Four estimates tested against bounds for the spin-1 XXZ model on two triangles that share a side

The bonds ⟨ij⟩ are 1–2, 1–3, 2–3, 2–4, 3–4. H = Σ J [Δ SᵢᶻSⱼᶻ − SᵢˣSⱼˣ − SᵢʸSⱼʸ], in the sector whose total Sᶻ is N below its maximum. On which side of the lowest eigenvalue E₀ do the usual estimates from three moments of a state φ fall?
  (a) N = 4; J = 2; Δ = 1; φ is built from a configuration of lowest energy
  (b) N = 4; J = 2; Δ = −1/2; φ is spread over all configurations

Bounds are rounded outwards (lower ones down, upper ones up), while estimates and Ritz values are rounded to the nearest. Percentages come from the rounded numbers as printed.

(a) Label each site by its number m of steps down from Sᶻ = 1, and write each coefficient as ψ times the root of the product of the binomial coefficients C(2, m). No off-diagonal element is positive, so by Perron–Frobenius some ground state is nonnegative and has every symmetry. Up to the site permutations (1 4) and (2 3), and flipping all spins, the amplitudes (with their weights) are ψ₁ on 2200 (4), ψ₂ on 2110 (8), ψ₃ on 2101 (32), ψ₄ on 2002 (2), ψ₅ on 1201 (8), ψ₆ on 1111 (16). The weight w counts the configurations that share an amplitude, times that product. H is symmetric for the squared norm Σ wψ², and ⟨H⟩ = Σ wψ(Hψ)/Σ wψ². On the amplitudes, H acts as
  (Hψ)₁ = −2ψ₁ − 4ψ₂ − 8ψ₃
  (Hψ)₂ = −2ψ₁ − 8ψ₃
  (Hψ)₃ = −ψ₁ − 2ψ₂ − 4ψ₃ − ψ₄ − 2ψ₅ − 4ψ₆
  (Hψ)₄ = −16ψ₃ − 6ψ₄
  (Hψ)₅ = −8ψ₃ − 2ψ₅ − 4ψ₆
  (Hψ)₆ = −8ψ₃ − 2ψ₅

φ = (0, 0, 0, 1, 0, 0) has Hφ = (0, 0, −1, −6, 0, 0) and H²φ = (8, 8, 10, 52, 8, 8). Its means of H, H² and H³ are −12/2, 104/2, −944/2, so its energy is η = −6, with variance σ² = 16 and third central moment κ = 32. In the span of φ and Hφ, the Ritz values are η + y ± √(y² + σ²) with y = κ/(2σ²), here −5 ± √(1 + 16) ≈ −9.123, −0.877, and φ's squared overlap with the lower state is p = [1 + y/√(y² + σ²)]/2 ≈ 0.621.

For any positive ψ, the lowest level is a weighted average of the entry-by-entry ratios Hψ/ψ, as the overlap of ψ with that nonnegative ground state shows. So the least ratio is a lower bound (Barta), while ⟨H⟩ is an upper bound. ψ = (22, 17, 23, 50, 22, 17) gives Hψ = (−296, −228, −310, −668, −296, −228), with ratios of about −13.45, −13.41, −13.48, −13.36, −13.45, −13.41. The least gives E₀ ≥ −310/23 ≥ −13.4783, and ⟨H⟩ = (−26048 − 31008 − 228160 − 66800 − 52096 − 62016)/(1936 + 2312 + 16928 + 5000 + 3872 + 4624) ≤ −13.4439.

Hence −13.4783 ≤ E₀ ≤ −13.4439, a gap of 0.46% of the trial energy's depth below the best unsymmetrized configuration (at −6). Numerically (uncertified) E₀ ≈ −13.4441, so the lower bound has over 99% of the slack.

Set against that enclosure, the estimates from φ (with the Ritz values and p unrounded) are
  Weinstein, η − σ: −10.000, above E₀
  Temple, η − σ²/(β − η) with the upper Ritz value for β: −9.123, above E₀
  Davidson, which multiplies the lower Ritz value's gain on η by 2 − p: −10.306, above E₀
  connected moments, η − σ⁴/κ: −14.000, below E₀
Temple's formula has returned the lower Ritz value, an upper bound: it needs a β that is at most the second level. Weinstein's interval η ± σ always holds some level, but here not the lowest.

(b) Now
  (Hψ)₁ = ψ₁ − 4ψ₂ − 8ψ₃
  (Hψ)₂ = −2ψ₁ − 8ψ₃
  (Hψ)₃ = −ψ₁ − 2ψ₂ − ψ₃ − ψ₄ − 2ψ₅ − 4ψ₆
  (Hψ)₄ = −16ψ₃ + 3ψ₄
  (Hψ)₅ = −8ψ₃ + ψ₅ − 4ψ₆
  (Hψ)₆ = −8ψ₃ − 2ψ₅

φ = (1, 1, 1, 1, 1, 1) has Hφ = (−11, −10, −11, −13, −11, −10) and H²φ = (117, 110, 117, 137, 117, 110). Its means of H, H² and H³ are −750/70, 8062/70, −86590/70, so η = −75/7, with σ² = 92/245 and κ = 1724/343. The Ritz values are −185/46 ± √(4644025/103684 + 92/245) ≈ −10.742, 2.699, and p ≈ 0.998.

ψ = (29, 27, 29, 34, 29, 27) gives Hψ = (−311, −290, −312, −362, −311, −290), with ratios of about −10.72, −10.74, −10.76, −10.65, −10.72, −10.74. The least gives E₀ ≥ −312/29 ≥ −10.7587, and ⟨H⟩ = (−36076 − 62640 − 289536 − 24616 − 72152 − 125280)/(3364 + 5832 + 26912 + 2312 + 6728 + 11664) ≤ −10.7424.

Hence −10.7587 ≤ E₀ ≤ −10.7424, a gap of 0.15% of the trial energy's depth below the best unsymmetrized configuration (at 0). Numerically E₀ ≈ −10.7425, so the lower bound has over 99% of the slack.

Set against that enclosure, the estimates from φ (with the Ritz values and p unrounded) are
  Weinstein: −11.327, below E₀
  Temple: −10.742, above E₀
  Davidson: −10.742, above E₀
  connected moments: −10.742, above E₀